Stability against breakup of charges (+3, +2, −2, −3) of masses (10, 3, 1.5, 1) in a plane

Four point charges move in a continuous plane, with H = Σ pᵢ²/2mᵢ + Σᵢ<ⱼ qᵢqⱼ/rᵢⱼ and ħ = 1. Particles 1 to 4 have charges +3, +2, −2, −3 and masses 10, 3, 1.5, 1. E is the bottom of the spectrum, at zero total momentum. Labels such as 13 name groups of particles. Is there a bound state, and by how much?

All bounds are rounded outwards (lower ones down, upper ones up), with T and the required −V rounded up. Percentages come from the printed numbers and, except the first trial function's, are rounded down.

By the HVZ theorem the continuum starts at the lowest breakup into two fragments. A trial energy proves binding only against lower bounds on those. A fragment with no attraction counts as 0, and a pair with attraction −g/r and ν = 1/mᵢ + 1/mⱼ has −2g²/ν. Triples are bounded below by a verified local energy (Barta) or by their pairs. Upper bounds come from Gaussians or from their own breakups. Rounded outwards:
13: g = 6, ν = 23/30, energy [−93.914, −93.913]
14: g = 9, ν = 1.1, energy [−147.273, −147.272]
23: g = 4, ν = 1, energy −32
24: g = 6, ν = 4/3, energy −54
123: [−94.091, −93.913], not shown to be below its pair 13
124: [−148.925, −148.276], at least 0.68% below its pair 14
134: [−154.189, −153.050], at least 3.9% below its pair 14
234: [−54.089, −54.000], not shown to be below its pair 24

The breakups are:
fragments | their charges | energy
14 + 23 | 0, 0 | [−179.273, −179.272]
134 + 2 | −2, +2 | [−154.189, −153.050]
124 + 3 | +2, −2 | [−148.925, −148.276]
13 + 24 | +1, −1 | [−147.914, −147.913]
123 + 4 | +3, −3 | [−94.091, −93.913]
234 + 1 | −3, +3 | [−54.089, −54.000]
12 + 34 | +5, −5 | 0
The lowest is 14 + 23.

A first trial function is exp(−Σ aᵢⱼrᵢⱼ²), with a₁₃ = 0.65, a₁₄ = 100, a₂₃ = 25, a₂₄ = 0.21 and the rest zero. Its kinetic energy is Σaν ≈ (0.65 × 23/30 + 100 × 1.1 + 25 × 1 + 0.21 × 4/3) ≈ 135.8. Each ⟨1/r⟩ is √(2π/Ω), where Ω is the pair's resistance in a network of conductances aᵢⱼ: Ω₁₂ = 1.186, Ω₁₃ = 1.166, Ω₁₄ = 0.009984, Ω₂₃ = 0.03975, Ω₂₄ = 1.191, Ω₃₄ = 1.171. The potential energy is 6 × 2.302 − 6 × 2.321 − 9 × 25.09 − 4 × 12.57 − 6 × 2.297 + 6 × 2.316 ≈ −276.1. The total, about −140.3, is 22% short of −179.273.

Sums of such Gaussians, with every aᵢⱼ locally optimized as a random search adds terms, under a growing cap on their widths, give in ball arithmetic the upper bounds U. Margins are relative, and rounded down.
Gaussians | U | margin below −179.273 | seconds
1 | −140.7 | −21.6% | 0.05
3 | −169.8 | −5.29% | 0.2
8 | −178.4 | −0.487% | 0.4
20 | −191.427 | 6.77% | 0.8
60 | −193.567 | 7.97% | 2.1
200 | −193.810 | 8.10% | 8.5

U first passes −179.273 with 20 Gaussians. The system is bound, by at least 14.5. A separate splitting of H into triples gives E ≥ −222.90, so the binding energy is at most 43.7.

In the last trial state (⟨1/r⟩ is rounded so as to raise the energy, and ⟨r⟩ is uncertified):
pairs | qᵢqⱼ | ⟨1/r⟩ | ⟨r⟩ | ⟨r⟩ of the pair alone
12 | +6 | 10.951 | 0.130 | –
13 | −6 | 21.092 | 0.104 | 0.0639
14 | −9 | 28.115 | 0.0747 | 0.0611
23 | −4 | 14.656 | 0.126 | 0.125
24 | −6 | 14.414 | 0.129 | 0.111
34 | +6 | 11.898 | 0.136 | –
Its potential energy is thus V ≤ −387.60, and its kinetic energy is found to be T ≤ 170.31/m₁ + 48.419/m₂ + 71.799/m₃ + 112.78/m₄. For other masses the same state, best dilated, gives E ≤ −V²/(4T). That proves binding if it's below each breakup whose fragments don't have opposite charges, since a 1/r tail binds any that do. For example:
change | T | E ≤ | those breakups ≥ | verdict
m₁ × 0.8 | 198.08 | −189.61 | −176.00 (14 + 23) | bound
m₁ × 1.25 | 190.42 | −197.23 | −182.00 (14 + 23) | bound
m₂ × 0.8 | 197.86 | −189.82 | −176.82 (14 + 23) | bound
m₂ × 1.25 | 190.59 | −197.06 | −181.56 (14 + 23) | bound
m₃ × 0.8 | 205.79 | −182.50 | −174.71 (14 + 23) | bound
m₃ × 1.25 | 184.25 | −203.84 | −184.20 (14 + 23) | bound
m₄ × 0.8 | 222.02 | −169.16 | −152.00 (14 + 23) | bound
m₄ × 1.25 | 171.27 | −219.29 | −212.00 (14 + 23) | bound
At the original masses it's enough that −V ≥ 372.81 > √(4 × 193.82 × 179.273). The repulsions add up to at most 137.1 and can only raise thresholds, so they could all be 10% stronger.